Adsorbed layer on the honeycomb lattice, with V₁, V₂, V₃, W₁ and W₂

The infinite honeycomb lattice consists of the integer points (x, y) with x − y not divisible by 3, with metric R² = x² + xy + y². Each site has an occupation n = 0 or 1, and H = Σ V nᵢnⱼ + Σ W nᵢnⱼnₖ, counting each pair once, with couplings labelled by symmetry class. The particles model adatoms on the threefold hollows of a close-packed layer, ignoring any lower symmetry of the substrate. W₁ acts on every image of the triangle (1,0), (2,0), (0,1) (3 per site). W₂ acts on every image of the right triangle (−1,0), (1,0), (0,1) (6 per site).

class | R² | example | pairs per site
1 | 1 | (1,0) to (0,1) | 3/2
2 | 3 | (2,0) to (0,1) | 3
3 | 4 | (−1,0) to (1,0) | 3/2

Bound the least energy per site E₀ at each coverage θ from 0 to 1, for (V₁, V₂, V₃, W₁, W₂) = (8, 1, 1, 2, 2) and (12, 8, 7, 2, −3).

With spatial averages θ = ⟨n⟩, P = ⟨nᵢnⱼ⟩ and T = ⟨nᵢnⱼnₖ⟩, the energy per site is E = (3/2)V₁P₁ + 3V₂P₂ + (3/2)V₃P₃ + 3W₁T₁ + 6W₂T₂. An inequality that holds in every state of a small cluster can be averaged over all the cluster's symmetry images. That makes it a linear constraint on these moments in any configuration, periodic or not. Below, a, b, c, … are the values on a cluster's sites, in order, and brackets give the classes of their pairs. Coexisting domains of two structures attain the chord between their points (θ, E). Kanamori's method proves a chord to be E₀ by writing E minus the chord as a sum of nonnegative terms.

For (8, 1, 1, 2, 2), E = 12P₁ + 3P₂ + (3/2)P₃ + 6T₁ + 12T₂. A search of periodic cells suggests these structures, with moments (θ, P₁, P₂, P₃, T₁, T₂):
I: the empty lattice; (0, 0, 0, 0, 0, 0); E = 0
II: particles only at (1,0), with periods (3,0), (0,3) (6-site √3×√3 cell); (1/6, 0, 0, 0, 0, 0); E = 0
III: particles only where x − y ≡ 1, 5 mod 9 (6-site cell); (1/3, 0, 1/9, 1/9, 0, 0); E = 1/2
IV: particles only where x − y ≡ 1 mod 3 (2-site cell); (1/2, 0, 1/2, 0, 0, 0); E = 3/2
V: vacancies only at (1,0), (0,2), with periods (3,0), (0,3) (6-site √3×√3 cell); (2/3, 1/3, 1/2, 1/3, 1/6, 1/6); E = 9
VI: vacancies only at (0,1), with periods (3,0), (0,3) (6-site √3×√3 cell); (5/6, 2/3, 2/3, 2/3, 1/2, 1/2); E = 20
VII: the full lattice; (1, 1, 1, 1, 1, 1); E = 69/2

Chord I–II is exact, as E = 12P₁ + 3P₂ + (3/2)P₃ + 6T₁ + 12T₂ ≥ 0.
On the regular hexagon a (1,0), b (2,0), c (0,1), d (2,1), e (0,2), f (1,2) [ab, ac, bd, ce, df, ef in class 1; ad, ae, bc, bf, cf, de in 2; af, be, cd in 3], the integer N = a+b+c+d+e+f has ⟨N⟩ = 6θ and ⟨N²⟩ = 6θ + 12P₁ + 12P₂ + 6P₃, so (N−1)(N−2) ≥ 0 gives L₁ = 1 − 6θ + 6P₁ + 6P₂ + 3P₃ ≥ 0.
Chord II–III is exact, as E − (3θ − 1/2) = (1/2)L₁ + 9P₁ + 6T₁ + 12T₂ ≥ 0.
On the 4-site cluster a (1,0), b (2,0), c (0,1), d (0,2) [ab, ac, cd in 1; ad, bc in 2; bd in 3], N = a+b+c+d has ⟨N⟩ = 4θ and ⟨N²⟩ = 4θ + 6P₁ + 4P₂ + 2P₃, so (N−1)(N−2) ≥ 0 gives L₂ = 1 − 4θ + 3P₁ + 2P₂ + P₃ ≥ 0.
Chord III–IV is exact, as E − (6θ − 3/2) = (3/2)L₂ + (15/2)P₁ + 6T₁ + 12T₂ ≥ 0.
On (−1,0), (1,0) [in class 3], L₃ = ⟨(1−a)(1−b)⟩ = 1 − 2θ + P₃ ≥ 0.
On (−1,0), (1,0), (0,1) [bc in 1; ac in 2; abc in T₂], L₄ = ⟨c(1−a)(1−b)⟩ = θ − P₁ − P₂ + T₂ ≥ 0.
On (1,0), (2,0), (0,1) [ab, ac in 1; bc in 2; abc in T₁], ⟨b(1−a)(1−c) + c(1−a)(1−b)⟩ = 2θ − 2P₁ − 2P₂ + 2T₁, so L₅ = θ − P₁ − P₂ + T₁ ≥ 0.
On the sites of L₅, L₆ = ⟨(1−a)(1−b)(1−c)⟩ = 1 − 3θ + 2P₁ + P₂ − T₁ ≥ 0.
On a (1,0), b (2,0), c (0,1), d (0,2) [ab, ac, cd in 1; ad, bc in 2; abc, acd in T₁; abd, bcd in T₂], ⟨2abcd + a(1−b)(1−c)(1−d) + c(1−a)(1−b)(1−d)⟩ = 2θ − 4P₁ − 2P₂ + 4T₁ + 2T₂, so L₇ = θ − 2P₁ − P₂ + 2T₁ + T₂ ≥ 0.
Chord IV–V is exact, as E − (45θ − 21) = (3/2)L₃ + (3/2)L₄ + (9/2)L₅ + (39/2)L₆ + (21/2)L₇ ≥ 0.
On (−1,0), (1,0), (0,1) [ac in 2; ab in 3; abc in T₂], L₈ = ⟨a(1−b)(1−c)⟩ = θ − P₂ − P₃ + T₂ ≥ 0.
On the sites of L₁, N = a+b+c+d+e+f has ⟨N⟩ = 6θ and ⟨N²⟩ = 6θ + 12P₁ + 12P₂ + 6P₃, so (N−4)(N−5) ≥ 0 gives L₉ = 10 − 24θ + 6P₁ + 6P₂ + 3P₃ ≥ 0.
Chord V–VI is exact, as E − (66θ − 35) = 3L₄ + 6L₅ + 9L₈ + (7/2)L₉ ≥ 0.
On (2,0), (0,1) [in class 2], L₁₀ = ⟨(1−a)(1−b)⟩ = 1 − 2θ + P₂ ≥ 0.
Chord VI–VII is exact, as E − (87θ − 105/2) = (27/2)L₃ + 24L₅ + 18L₆ + 12L₈ + 21L₁₀ ≥ 0.

So at chemical potential μ the ground state has θ = 1/6 for 0 < μ < 3, θ = 1/3 for 3 < μ < 6, θ = 1/2 for 6 < μ < 45, θ = 2/3 for 45 < μ < 66 and θ = 5/6 for 66 < μ < 87. A linear program at fixed θ also bounds E₀, starting from the range that the one-site moment leaves each term alone (Fréchet's inequalities). The table gives its bound at the θ of II, III, IV, V and VI as larger clusters are admitted, and the worst gap there, relative to the 39/8 by which IV beats a random arrangement with the same θ, which has E = 51/8.

θ | 1/6 | 1/3 | 1/2 | 2/3 | 5/6 | gap
each term alone (Fréchet) | 0 | 0 | 0 | 11/2 | 20 | 72%
plus L on ≤ 3 sites | 0 | 0 | 3/2 | 11/2 | 20 | 72%
plus L on ≤ 4 sites | 0 | 1/2 | 3/2 | 9 | 20 | 0
plus L on ≤ 6 sites | 0 | 1/2 | 3/2 | 9 | 20 | 0

For (12, 8, 7, 2, −3), E = 18P₁ + 24P₂ + (21/2)P₃ + 6T₁ − 18T₂. The candidates are:
I: θ = 0, E = 0
II: θ = 1/6, E = 0
VIII: particles only at (1,0), (0,1), with periods (2,2), (−2,4) (8-site 2×2 cell); (1/4, 1/12, 0, 0, 0, 0); E = 3/2
IX: particles only where y ≡ 0 mod 3 (6-site √3×√3 cell); (1/3, 1/9, 0, 1/9, 0, 0); E = 19/6
X: particles only where 4x − y ≡ 1, 2, 4, 11 mod 12 (8-site cell); (1/2, 1/6, 1/6, 1/3, 0, 1/12); E = 9
XI: vacancies only at (0,−1), (2,0), (0,1), (3,1), (5,1), (0,2), (1,3), (1,5), with periods (3,3), (−3,6) (18-site 3×3 cell); (5/9, 5/27, 8/27, 10/27, 0, 4/27); E = 35/3
XII: vacancies only at (0,−1), (5,0), (0,1), (2,1), (1,3), (1,5), with periods (3,3), (−3,6) (18-site 3×3 cell); (2/3, 1/3, 4/9, 5/9, 1/9, 1/3); E = 103/6
XIII: vacancies only at (0,1), (2,1), with periods (2,2), (−2,4) (8-site 2×2 cell); (3/4, 1/2, 1/2, 3/4, 1/4, 1/2); E = 171/8
VII: θ = 1, E = 81/2

On (−1,0), (1,0), (0,1) [bc in class 1; abc in T₂], L₁₁ = ⟨bc(1−a)⟩ = P₁ − T₂ ≥ 0.
Chord I–II is exact, as E = 18L₁₁ + 24P₂ + (21/2)P₃ + 6T₁ ≥ 0.
On the regular hexagon a (1,0), b (2,0), c (0,1), d (2,1), e (0,2), f (1,2), add these lines, whose means follow the arrows:
  −12(a + b + c + d + e + f) → −72θ
  12(ab + ac + bd + ce + df + ef) → 72P₁
  12(ad + ae + bc + bf + cf + de) → 72P₂
  12(af + be + cd) → 36P₃
  −2(abc + abd + ace + bdf + cef + def) → −12T₁
  −9(abe + abf + acd + acf + adf + aef + bcd + bce + bde + bef + cde + cdf) → −108T₂
Over 2⁶ states the least sum is −12, so L₁₂ = 1 − 6θ + 6P₁ + 6P₂ + 3P₃ − T₁ − 9T₂ ≥ 0.
Chord II–VIII is exact, as E − (18θ − 3) = 3L₁₂ + 6P₂ + (3/2)P₃ + 9T₁ + 9T₂ ≥ 0.
On the centred triangle a (1,−1), b (1,0), c (2,0), d (0,1) [ab, bc, bd in class 1; abc, abd, bcd in T₁], L₁₃ = ⟨abcd + b(1−a)(1−c)(1−d)⟩ = θ − 3P₁ + 3T₁ ≥ 0.
Chord VIII–IX is exact, as E − (20θ − 7/2) = (7/2)L₁₂ + L₁₃ + 3P₂ + (13/2)T₁ + (27/2)T₂ ≥ 0.
On (2,0), (0,1), (1,2) [all pairs in class 2], (a+b+c−1)(a+b+c−2) ≥ 0 gives L₁₄ = 1 − 3θ + 3P₂ ≥ 0.
On the sites of L₁₂, add:
  −11(a + b + c + d + e + f) → −66θ
  7(ab + ac + bd + ce + df + ef) → 42P₁
  7(ad + ae + bc + bf + cf + de) → 42P₂
  7(af + be + cd) → 21P₃
  −3(abc + abd + ace + bdf + cef + def) → −18T₁
  −3(abe + abf + acd + acf + adf + aef + bcd + bce + bde + bef + cde + cdf) → −36T₂
Over 2⁶ states the least sum is −15, so L₁₅ = 5 − 22θ + 14P₁ + 14P₂ + 7P₃ − 6T₁ − 12T₂ ≥ 0.
Chord IX–X is exact, as E − (35θ − 17/2) = L₁₃ + L₁₄ + (3/2)L₁₅ + 12T₁ ≥ 0.
On a (1,0), b (2,0), c (0,1), d (0,2) [ab, ac, cd in 1; ad, bc in 2; bd in 3; abc, acd in T₁; abd, bcd in T₂], ⟨abc(1−d) + acd(1−b) + 2(1−a)(1−b)(1−c)(1−d)⟩ = 2 − 8θ + 6P₁ + 4P₂ + 2P₃ − 2T₁ − 4T₂, so L₁₆ = 1 − 4θ + 3P₁ + 2P₂ + P₃ − T₁ − 2T₂ ≥ 0.
On a (1,0), b (2,0), c (0,1), d (2,1), e (0,2), add:
  −4(a + d + e) − 5(b + c) → −22θ
  3(ab + ac + bd + ce) → 12P₁
  4bc + 2(ad + ae + de) → 10P₂
  3(be + cd) → 6P₃
  −(abd + ace) − 2abc → −4T₁
  −(abe + acd + bde + cde) − 2(bcd + bce) → −8T₂
Over 2⁵ states the least sum is −6, so L₁₇ = 3 − 11θ + 6P₁ + 5P₂ + 3P₃ − 2T₁ − 4T₂ ≥ 0.
Chord X–XI is exact, as E − (48θ − 15) = (9/2)L₆ + 6L₁₃ + 6L₁₆ + (3/2)L₁₇ + (3/2)T₁ ≥ 0.
On a (2,−2), b (0,−1), c (1,−1), d (3,−1), e (1,0), f (2,0), g (−1,1), k (0,1), l (2,1), m (0,2), add:
  4(c + f + k) → 12θ
  −4(ce + ef + ek) → −12P₁
  −2(cf + ck + fk) → −6P₂
  6(abc + dfl + gkm) + 3(ace + bce + def + efl + egk + ekm) + 2(cef + cek + efk) → 42T₁
  −3(acd + adf + bcg + bgk + flm + klm) → −18T₂
Over 2¹⁰ states the least sum is 0, so L₁₈ = 2θ − 2P₁ − P₂ + 7T₁ − 3T₂ ≥ 0.
Chord XI–XII is exact, as E − ((99/2)θ − 95/6) = (16/3)L₆ + (35/6)L₁₃ + (9/2)L₁₆ + 2L₁₇ + (1/3)L₁₈ ≥ 0.
Chord XII–XIII is exact, as E − ((101/2)θ − 33/2) = 6L₆ + 3L₁₁ + (13/2)L₁₃ + (3/2)L₁₆ + 3L₁₇ ≥ 0.
Chord XIII–VII is exact, as E − ((153/2)θ − 36) = (107/5)L₅ + (46/5)L₆ + (179/10)L₁₀ + (4/5)L₁₂ + (27/10)L₁₇ ≥ 0.
So θ = 1/6 for 0 < μ < 18, θ = 1/4 for 18 < μ < 20, θ = 1/3 for 20 < μ < 35, θ = 1/2 for 35 < μ < 48, θ = 5/9 for 48 < μ < 99/2, θ = 2/3 for 99/2 < μ < 101/2 and θ = 3/4 for 101/2 < μ < 153/2. At θ = 3/4 the linear program's bound, with Fréchet's inequalities always kept, drops from 171/8 to 85/4 without L₁₇. No other single L matters there.

The searches whose results were kept took 1 s.